Electron capture from He⁺ (n = 3) into F⁸⁺ (n = 11)

An electron in ℝ³ has H = −½Δ − 9/r_A − 2/r_B in atomic units, with A and B fixed R apart. In ξ = (r_A+r_B)/R and η = (r_B−r_A)/R, the level 12nσ of FHe¹⁰⁺ has axial angular momentum m = 0, one node in ξ and 10 nodes in η, and 13oσ has one more in η (the names are those of the united atom). How close do their energies E come for 40 ≤ R ≤ 70?

Bounds are rounded outwards (lower ones down, upper ones up). Percentages and the tables' bounds on the gap come from the printed numbers.

A's n = 11 parabolic state with n₁ = 1, n₂ = 9 has E ≈ −0.3347 − 2/R − 88/(3R²) − 394.4/R³, and B's n = 3 state with n₂ = 1 has E ≈ −2/9 − 9/R + 81/R³. To order 1/R these uncertified curves meet at 7/(245/2178) = 62.2, and with all their terms at 56.3. Their combinations have 9 + 1 = 10 or 11 nodes in η.

With E = −2p²/R², 2r_Ar_B(H−E) is the sum of X = −∂(ξ²−1)∂ + p²(ξ²−1) − 11Rξ on ξ > 1 and Y = −∂(1−η²)∂ + p²(1−η²) − 7Rη on |η| < 1. Both levels use X's second eigenvalue α, with Y's eleventh or twelfth β. Those never coincide, so 12nσ and 13oσ can't cross. As α + β grows with p and vanishes at a level, the level is above a trial energy exactly when α + β > 0 there. On Laguerre and Legendre series, X and Y are diagonal plus a sum of squares. Dropping the squares beyond a cut gives exact floors under α and β, and zeroing the coefficients beyond it gives ceilings.
At R = 56.03952 and p = 24.51729, 12nσ has α ≤ −505.82304 and β ≤ 505.82293, so α + β ≤ −0.00011, and 13oσ has α ≥ −505.82305 and β ≥ 505.82316, so α + β ≥ 0.00011. In Y, 601.1(1−η²) − 392.3η crests at η = −0.33 with the value 665.1, 159.3 above 12nσ's β ≈ 505.8, so the electron has to tunnel from B to A.

At 56.03952, cuts at N Laguerre and L Legendre terms give:
N | L | 12nσ | 13oσ | apart by at least | time
4 | 30 | [−0.394, −0.382] | [−0.384, −0.376] | overlap | 10 ms
4 | 33 | [−0.3849, −0.3827] | [−0.3833, −0.3822] | overlap | 20 ms
4 | 36 | [−0.38328, −0.38279] | [−0.38306, −0.38279] | overlap | 20 ms
5 | 39 | [−0.3828173, −0.3828123] | [−0.3828151, −0.3828120] | overlap | 20 ms
6 | 42 | [−0.382812681, −0.382812650] | [−0.382812369, −0.382812337] | 0.000000281 | 30 ms
7 | 42 | [−0.382812655, −0.382812652] | [−0.382812343, −0.382812339] | 0.000000309 | 20 ms

From 40 to 70 the two trade places. The last column has each one's probability (uncertified) of being on B's side of the crest in Y's potential.
R | 12nσ | 13oσ | gap ≤ | on B
40 | [−0.448, −0.447] | [−0.414, −0.413] | 0.035 | >0.99, 0.01
56.039 | [−0.38281402, −0.38281401] | [−0.38281308, −0.38281307] | 9.5×10⁻⁷ | 0.97, 0.03
56.0394 | [−0.38281293, −0.38281292] | [−0.38281256, −0.38281255] | 3.8×10⁻⁷ | 0.77, 0.23
56.03952 | [−0.3828126527, −0.3828126526] | [−0.3828123403, −0.3828123402] | 3.13×10⁻⁷ | 0.50, 0.50
56.0397 | [−0.38281236, −0.38281235] | [−0.38281192, −0.38281191] | 4.5×10⁻⁷ | 0.15, 0.85
56.04 | [−0.38281197, −0.38281196] | [−0.38281109, −0.38281108] | 8.9×10⁻⁷ | 0.03, 0.97
70 | [−0.371, −0.370] | [−0.351, −0.350] | 0.021 | <0.01, >0.99

A table says nothing between its rows, but the product RE falls as R grows, by the virial theorem. So on a stretch [x, y] the gap is at least (y × 13oσ's floor at y − x × 12nσ's ceiling at x)/y. For instance,
on [66.6, 70], (66.6×0.373 − 70×0.351)/70 ≥ 0.00388;
on [64.1, 66.6], (64.1×0.374 − 66.6×0.358)/66.6 ≥ 0.00196;
on [62.2, 64.1], (62.2×0.376 − 64.1×0.363)/64.1 ≥ 0.00185;
on [56.039536, 56.039555], (56.039536×0.38281262 − 56.039555×0.38281227)/56.039555 ≥ 2.20×10⁻⁷;
on [56.039518, 56.039536], (56.039518×0.38281265 − 56.039536×0.38281231)/56.039536 ≥ 2.17×10⁻⁷;
on [56.0395, 56.039518], (56.0395×0.38281269 − 56.039518×0.38281235)/56.039518 ≥ 2.17×10⁻⁷;
on [40.9, 44.6], (40.9×0.442 − 44.6×0.402)/44.6 ≥ 0.00333;
on [40, 40.9], (40×0.447 − 40.9×0.412)/40.9 ≥ 0.0251.
100 stretches prove a gap of at least 2.00×10⁻⁷, 135 stretches (4.0 s) prove 2.90×10⁻⁷, and 200 stretches (4.8 s) prove 3.07×10⁻⁷. So the least gap is in [3.07×10⁻⁷, 3.13×10⁻⁷], which fixes it to 2.0%; its top end is 0.00014% of He⁺'s n = 3 binding energy.

The slopes of the two series differ by 7/R² − 58.7/R³ − 1426/R⁴ = 0.00175 at R = 56.0. With that, Landau–Zener theory (no bound) gives even odds of capture in one passage at the radial speed π(3.13×10⁻⁷)²/(2 ln 2 × 0.00175) = 1.3×10⁻¹⁰.